16 particles with the Coulomb repulsion 1/r in a periodic 3D cell

16 identical classical particles lie in a periodic cell of volume 16, which is the primitive cell of a bcc lattice. They and their images interact by v(r) = 1/r, in a uniform neutralizing background. Enclose e₀, the least value of the energy per particle e.

Bounds, including those on the frustration, are rounded outwards (lower ones down, upper ones up). Gaps come from the printed bounds.

The edges are 2.749, 2.749, 2.749, and the wave exp(2πik·x) with indices (n₁ n₂ n₃) has k² = q/5.04, where q = n₁² + n₂² + n₃² + n₁n₂ + n₁n₃ + n₂n₃. Take Ewald's split v = s + w with s = erfc(√π r)/r, and let a hat denote the Fourier transform. Then e = b + ½ Σ s(r) + ½ Σ m ŵ(k). The first sum is over a particle's partners and images, averaged over particles, and the second over k ≠ 0, with m = |Σ exp(2πik·x)|²/256. The constant is b = [−ŝ(0) − w(0)]/2 = −1.5. Both sums are nonnegative, and a particle's own images give 8.01×10⁻¹², so e₀ ≥ −1.5000.

A Bravais lattice fits if its reciprocal basis has integer indices with determinant ±16. The best found are:
basis | q | first three r (partners) | ½ Σ s | ½ Σ m ŵ | e, at most
(1 1 1) (1 −3 1) (1 1 −3) | 6, 6, 6 | 1.122 (12), 1.587 (6), 1.944 (24) | 0.0263252 | 0.0295338 | −1.4441410
(2 1 −1) (1 1 −3) (1 −3 1) | 5, 6, 6 | 1.012 (4), 1.122 (2), 1.255 (4) | 0.031202 | 0.034254 | −1.43454
(2 −1 −2) (1 2 −2) (1 0 2) | 5, 5, 7 | 0.946 (2), 1.064 (2), 1.136 (2) | 0.03469 | 0.03804 | −1.4272
(0 2 −2) (1 0 2) (3 −2 0) | 4, 7, 7 | 0.972 (4), 1.122 (2), 1.255 (4) | 0.0384 | 0.0464 | −1.4152
None of 304 numerical descents beats the first.

Following Delsarte and Yudin, move a function g(x) = Σ g_k cos(2πk·x)/16 from the first sum to the second. Both stay nonnegative if g lies below s summed over images and g_k ≥ −ŵ(k), and the bound rises by [g₀ − g(0)]/2. Linear programs find g, and Taylor bounds on boxes prove the inequality. Gaps are relative to the 0.0559 between b and the upper bound. Unused waves have g_k = 0, so their ½ Σ m ŵ is dropped, which is listed for the best trial on the same scale. The relaxed (dual) optimum can give an unused wave an impossible m ≤ −0.002, and the first with k² < 5.5 is named.
q up to | waves | lower bound | gap | dropped | violated | seconds
1 | 12 | −1.4959 | 93% | 53% | m(1 1 −1) = −0.62 | 0.1
3 | 42 | −1.4786 | 62% | 53% | m(2 0 0) = −0.20 | 0.3
6 | 86 | −1.4610 | 30% | 7.4% | m(3 0 0) = −0.048 | 0.4
12 | 248 | −1.4441703 | 0.052% | under 0.1% | – | 0.4 (second of two passes)
18 | 458 | −1.4441422 | 0.0021% | under 0.1% | – | 0.2 (second of two passes)
So −1.4441422 ≤ e₀ ≤ −1.4441410. The smallest gaps also reflect the solver's tolerance, which tightens from row to row.

Some waves of the best certificate, with m averaged over those related by symmetry (uncertified; 0 means zero within the solvers' tolerance):
indices | number | q | k | ŵ | ŵ + g_k | m, relaxed | m, trial
(1 0 0) | 12 | 1 | 0.445 | 0.860 | 0.848 | 0 | 0
(1 1 −1) | 6 | 2 | 0.630 | 0.231 | 0.207 | 0 | 0
(2 0 −1) | 24 | 3 | 0.772 | 0.0824 | 0.0569 | 0 | 0
(2 0 0) | 12 | 4 | 0.891 | 0.0331 | 0.0142 | 0 | 0
(2 1 −1) | 24 | 5 | 0.996 | 0.0142 | 2.9×10⁻⁶ | 0 | 0
(3 −1 −1) | 8 | 6 | 1.091 | 0.00635 | 0 | 1 | 1
(3 0 −1) | 48 | 7 | 1.179 | 0.00292 | 6.2×10⁻⁷ | 0 | 0
(2 2 −2) | 6 | 8 | 1.260 | 0.00137 | 0 | 1 | 1
(3 0 0) | 12 | 9 | 1.336 | 0.000652 | 0.00016 | 0 | 0

The infinite bcc crystal has e = −1.44423075. This cell provably frustrates it, by between 8.85×10⁻⁵ and 8.98×10⁻⁵ per particle.